Barta and Temple with polynomials for a quadratic potential in a ball

(a) A particle in the unit ball, with ψ = 0 on the boundary, has H = −∇² + V with V = −4r² (ħ²/2m = 1). E₀ is its lowest energy. Enclose E₀.
(b) As in (a), with V = −8r².

Bounds are rounded outwards (lower ones down, upper ones up), the second level without V is rounded down, and energy variances are rounded up. Gaps and percentages come from the rounded numbers as printed.

(a) The ground state has no node, so work among radial states. Here ∇²ψ = ψ″ + 2ψ′/r, with weight r².

If ψ > 0 inside, Barta's inequality gives E₀ ≥ inf U, where U = Hψ/ψ.

For ψ = (1 − r²)(1 − 3r²/7) = 1 − 10r²/7 + 3r⁴/7, Hψ = 60/7 − 88r²/7 + 40r⁴/7 − 12r⁶/7, and
  (7 − 3r²)(U − 128/15) = 4/15 − 12r²/5 + 12r⁴ = 12(r² − 1/10)² + 11/75 ≥ 0
so E₀ ≥ 128/15 > 8.5333.

For ψ = (1 − r²)(1 − 7r²/15 + r⁴/40) = 1 − 22r²/15 + 59r⁴/120 − r⁶/40, Hψ = 44/5 − 83r²/6 + 83r⁴/12 − 59r⁶/30 + r⁸/10, and
  (1 − r)(1 + r)(120 − 56r² + 3r⁴)(U − 1729/200) = 93/5 − 3462r²/25 + 63989r⁴/200 − 42013r⁶/200 + 12r⁸ = (r² − 3/10)²[(1 − r²)(38173/200 − 12r²) + 2281/1000] + 4(r² − 11/20)² + 343/50000 + 1309r²/20000 ≥ 0
so E₀ ≥ 1729/200 = 8.645.

Without V the second level of this sector is 4π² > 39. As
  V + 4 = 4 − 4r² = 4(1 − r²) ≥ 0
H's second level is E₁ ≥ 39 − 4 = 35 = ρ. If E₁ ≥ ρ, then (H − E₀)(H − ρ) ≥ 0, so a state of mean energy η < ρ and variance σ² gives Temple's bounds η − σ²/(ρ − η) ≤ E₀ ≤ η.

For ψ = 1 − 17r²/12 + 5r⁴/12, (H − 9)ψ = −1/2 + 5r²/12 + 23r⁴/12 − 5r⁶/3. Averaging over the normalized measure, ⟨rⁿ⟩ = 3/(n + 3). Then
  ‖ψ‖² = ⟨1 − 17r²/6 + 409r⁴/144 − 85r⁶/72 + 25r⁸/144⟩ = 1 − 17/10 + 409/336 − 85/216 + 25/528 = 3557/20790
  (ψ, (H − 9)ψ) = ⟨−1/2 + 9r²/8 + 161r⁴/144 − 101r⁶/24 + 455r⁸/144 − 25r¹⁰/36⟩ = −1/2 + 27/40 + 23/48 − 101/72 + 455/528 − 25/156 = −1213/25740
  ‖(H − 9)ψ‖² = ⟨1/4 − 5r²/12 − 251r⁴/144 + 235r⁶/72 + 329r⁸/144 − 115r¹⁰/18 + 25r¹²/9⟩ = 1/4 − 1/4 − 251/336 + 235/216 + 329/528 − 115/78 + 5/9 = 4891/108108
so η = 9 + (−1213/25740)/(3557/20790) = 806865/92482 and σ² = (4891/108108)/(3557/20790) − (25473/92482)² < 0.189. Thus E₀ ≥ 806865/92482 − 0.189/(35 − 806865/92482) > 8.7173.

So 8.7173 ≤ E₀ ≤ 8.7246, a gap of 0.074% of the kinetic energy (9.89). Numerically (uncertified) E₀ ≈ 8.72090. On the same scale the lower bounds 8.5333, 8.6450 and 8.7173 miss it by 1.9%, 0.77% and 0.036%, and the upper by 0.037%.

(b) For ψ = (1 − r²)(1 − r²/3) = 1 − 4r²/3 + r⁴/3, Hψ = 8 − 44r²/3 + 32r⁴/3 − 8r⁶/3, and
  (1 − r)(1 + r)(3 − r²)(U − 7) = 3 − 16r² + 25r⁴ − 8r⁶ = 8(r² − 1/2)²(1 − r²) + 9(r² − 1/3)² ≥ 0
so E₀ ≥ 7.

For ψ = (1 − r²)(1 − 3r²/10 − 3r⁴/40) = 1 − 13r²/10 + 9r⁴/40 + 3r⁶/40, Hψ = 39/5 − 25r²/2 + 29r⁴/4 − 9r⁶/5 − 3r⁸/5, and
  (1 − r)(1 + r)(40 − 12r² − 3r⁴)(U − 117/16) = 39/2 − 479r²/4 + 3587r⁴/16 − 1503r⁶/16 − 24r⁸ = (r² − 1/3)²[(1 − r²)(2143/16 + 24r²) + 29/8] + 16(r² − 1/2)² + 31/144 + 25r²/144 ≥ 0
so E₀ ≥ 117/16 = 7.3125.

As
  V + 8 = 8 − 8r² = 8(1 − r²) ≥ 0
H's second level is E₁ ≥ 39 − 8 = 31 = ρ.

For ψ = 1 − 7r²/5 + 2r⁴/5, (H − 8)ψ = 2/5 − 24r²/5 + 8r⁴ − 16r⁶/5. Averaging over the normalized measure, ⟨rⁿ⟩ = 3/(n + 3). Then
  ‖ψ‖² = ⟨1 − 14r²/5 + 69r⁴/25 − 28r⁶/25 + 4r⁸/25⟩ = 1 − 42/25 + 207/175 − 28/75 + 12/275 = 40/231
  (ψ, (H − 8)ψ) = ⟨2/5 − 134r²/25 + 372r⁴/25 − 408r⁶/25 + 192r⁸/25 − 32r¹⁰/25⟩ = 2/5 − 402/125 + 1116/175 − 136/25 + 576/275 − 96/325 = −9972/125125
  ‖(H − 8)ψ‖² = ⟨4/25 − 96r²/25 + 736r⁴/25 − 1984r⁶/25 + 2368r⁸/25 − 256r¹⁰/5 + 256r¹²/25⟩ = 4/25 − 288/125 + 2208/175 − 1984/75 + 7104/275 − 768/65 + 256/125 = 31964/375375
so η = 8 + (−9972/125125)/(40/231) = 122521/16250 and σ² = (31964/375375)/(40/231) − (7479/16250)² < 0.28. Thus E₀ ≥ 122521/16250 − 0.28/(31 − 122521/16250) > 7.5278.

So 7.5278 ≤ E₀ ≤ 7.5398, a gap of 0.12% of the kinetic energy (9.94). Numerically (uncertified) E₀ ≈ 7.53554. On the same scale the lower bounds 7.0000, 7.3125 and 7.5278 miss it by 5.4%, 2.2% and 0.078%, and the upper by 0.043%.